Is there a complete gap above band 1 of a hexagonal lattice with plane group p3?

An atom in the infinite continuum has H = −∇² + V with

V = −[cos x + cos y + cos(x − y)] − 1.5 [sin x − sin y − sin(x − y)] − [sin(3x − y) − sin(2x − 3y) − sin(x + 2y)].

The coordinates are the phases bᵢ·r of the cell's reciprocal basis, so ∇² = ∂x² + ∂x∂y + ∂y², with energies in units of ħ²b₁²/2m. Reciprocal vectors G = (h, j) have integer entries, and |G|² = h² + hj + j². Bound Δ = min E₂(k) − max E₁(k), over the whole Brillouin zone of the primitive cell.

Bounds are rounded outwards (lower ones down, upper ones up), and squared distances are rounded up. Percentages and bounds on Δ come from the printed numbers, unless marked “before rounding” or “by slope”.

Term by term V ≥ −(1×3 + 1.5×3 + 1×3) = −10.5, and subdividing the cell proves V ≥ v = −5. Treated as separate oscillators (uncertified), the wells give Δ ≈ 0.81.

well at (in units of π) | per primitive cell | V | curvatures κ | quanta √(2κ) | lowest level
(2/3, 4/3) | 1 | −5.00 | 10.3, 10.3 | 4.54, 4.54 | −0.46
(0.34, 0.45) | 3 | −4.44 | 7.32, 12.2 | 3.83, 4.94 | −0.06
(0, 0) | 1 | −3.00 | 1.50, 1.50 | 1.73, 1.73 | −1.27
(0.82, 0.03) | 3 | −0.70 | 1.37, 8.72 | 1.66, 4.18 | 2.22

Symmetry and time reversal leave 1/6 of the zone, a triangle with corners Γ = (0, 0), K′ = (2/3, −1/3) and K = (1/3, 1/3), where |k|² ≤ 1/3. Plane waves up to a cutoff give upper bounds. On the rest H(k) ≥ d(G) = (|G| − |k|max)² − 5. If every d exceeds −1.3, subtracting Σ V|G⟩⟨G|V/(d + 1.3) over them (Schur) gives a lower matrix, whose levels below −1.3 are lower bounds at every k. Where a coarse search puts the edges, the two matrices give:

G² up to | waves | least d | E₁ at K′ | E₂ at K′
3 | 13 | (√4 − 0.577)² − 5 ≈ −3.0 | ≤ −1.409, no lower bound | ≤ −1.056, no lower bound
4 | 19 | (√7 − 0.577)² − 5 ≈ −0.7 | [−5.702, −1.510] | [−3.995, −1.260]
13 | 55 | (√16 − 0.577)² − 5 ≈ 6.7 | [−1.694, −1.681] | [−1.537, −1.518]
27 | 97 | (√28 − 0.577)² − 5 ≈ 17.2 | [−1.68871, −1.68810] | [−1.52977, −1.52893]
49 | 187 | (√52 − 0.577)² − 5 ≈ 39.0 | [−1.688551, −1.688549] | [−1.529554, −1.529551]

With 187 waves, the symmetry points and corners show that Δ ≤ −1.529 + 1.689 = 0.16:

k | levels for V = 0 | E₁ | E₂
Γ | 0, 1 (×6) | [−1.770, −1.769] | [−1.354, −1.353]
M = (1/2, 0) | 1/4 (×2) | [−1.704, −1.703] | [−1.507, −1.506]
K′ | 1/3 (×3) | [−1.689, −1.688] | [−1.530, −1.529]

In between, use that H(k) − |k|² is affine in k. Cut the domain into six cells and freeze the lowest state of each centre. Its energy is at least E₁ and convex in k, so the corners prove E₁ ≤ −1.644:

corners | top Ritz value there
Γ, (1/3, −1/6), (1/6, 1/6) | −1.753, −1.717, −1.717
(1/6, 1/6), (1/3, −1/6), (1/3, 1/12) | −1.724, −1.715, −1.706
(1/6, 1/6), (1/3, 1/12), K | −1.716, −1.707, −1.644
(1/3, −1/6), (1/2, 0), (1/3, 1/12) | −1.708, −1.677, −1.709
(1/3, −1/6), K′, (1/2, 0) | −1.699, −1.651, −1.675
(1/3, 1/12), (1/2, 0), K | −1.701, −1.689, −1.654

For E₂, cut the domain afresh, and in each cell add to the lower matrix a large multiple of the projector on the centre's lowest state. That has rank one, so the least eigenvalue μ is still at most E₂. For any point c, μ − |k − c|² is concave in k, so its least value at the corners bounds the whole cell. With rounded entries this gives E₂ ≥ −1.555:

corners | μ there | c | squared distance to c | least difference
Γ, (1/3, −1/6), (1/6, 1/6) | −1.354, −1.449, −1.449 | (0.25, 0) | 0.063, 0.021, 0.021 | −1.470
(1/6, 1/6), (1/3, −1/6), (1/3, 1/12) | −1.448, −1.448, −1.489 | (0.33, 0.04) | 0.023, 0.043, 0.003 | −1.492
(1/6, 1/6), (1/3, 1/12), K | −1.454, −1.487, −1.549 | (0.33, 0.33) | 0.081, 0.061, 0.001 | −1.550
(1/3, −1/6), (1/2, 0), (1/3, 1/12) | −1.452, −1.521, −1.486 | (0.49, −0.01) | 0.074, 0.001, 0.019 | −1.526
(1/3, −1/6), K′, (1/2, 0) | −1.460, −1.546, −1.515 | (0.61, −0.23) | 0.064, 0.009, 0.040 | −1.555
(1/3, 1/12), (1/2, 0), K | −1.493, −1.510, −1.543 | (0.38, 0.23) | 0.031, 0.040, 0.009 | −1.552

Conversely, E₁ ≥ −1.6885507 at K and E₂ ≤ −1.5295519 at K′, so Δ ≤ 0.1589988. The slack is the distance to that, as a share of its size. Now bisect the worst cell repeatedly, each half keeping its parent's bound if that is better. Here the corner values and distances aren't rounded. For comparison, the last column uses only that √(E + 5) has slope at most 1 in k, with at least as many cells.

cells | max E₁ ≤ | min E₂ ≥ | Δ ≥ | slack | time | Δ ≥, by slope
1 + 1 | −1.579 | −1.646 | −0.067 | 142% | 60 ms | −2.201
6 + 6 | −1.644 | −1.554 | 0.090 | 43% | 0.5 s | −1.090
24 + 24 | −1.6857 | −1.5304 | 0.1553 | 2.3% | 2.1 s | −0.470
100 + 100 | −1.6885498 | −1.5295533 | 0.1589965 | 0.0014% | 7.9 s | −0.141

So 0.1589965 ≤ Δ ≤ 0.1589988, and the gap is complete. Before rounding, the cutoff's uncertainty in the two levels behind the upper bound makes up nearly all of this interval. Discarding the cells whose bounds rule them out puts the maximum within 0.0046 of K and the minimum within 0.0023 of K′, up to symmetry. The oscillator estimate is about 5.1 times the gap.

The same proof at other depths gives:

V scaled by | max E₁ | min E₂ | Δ
0.25 | [−0.021, −0.019] | [0.042, 0.044] | [0.061, 0.065]
0.5 | [−0.510, −0.509] | [−0.387, −0.386] | [0.122, 0.124]
0.75 | [−1.076, −1.074] | [−0.918, −0.917] | [0.156, 0.159]
1 | [−1.6885507, −1.6885498] | [−1.5295533, −1.5295519] | [0.1589965, 0.1589988]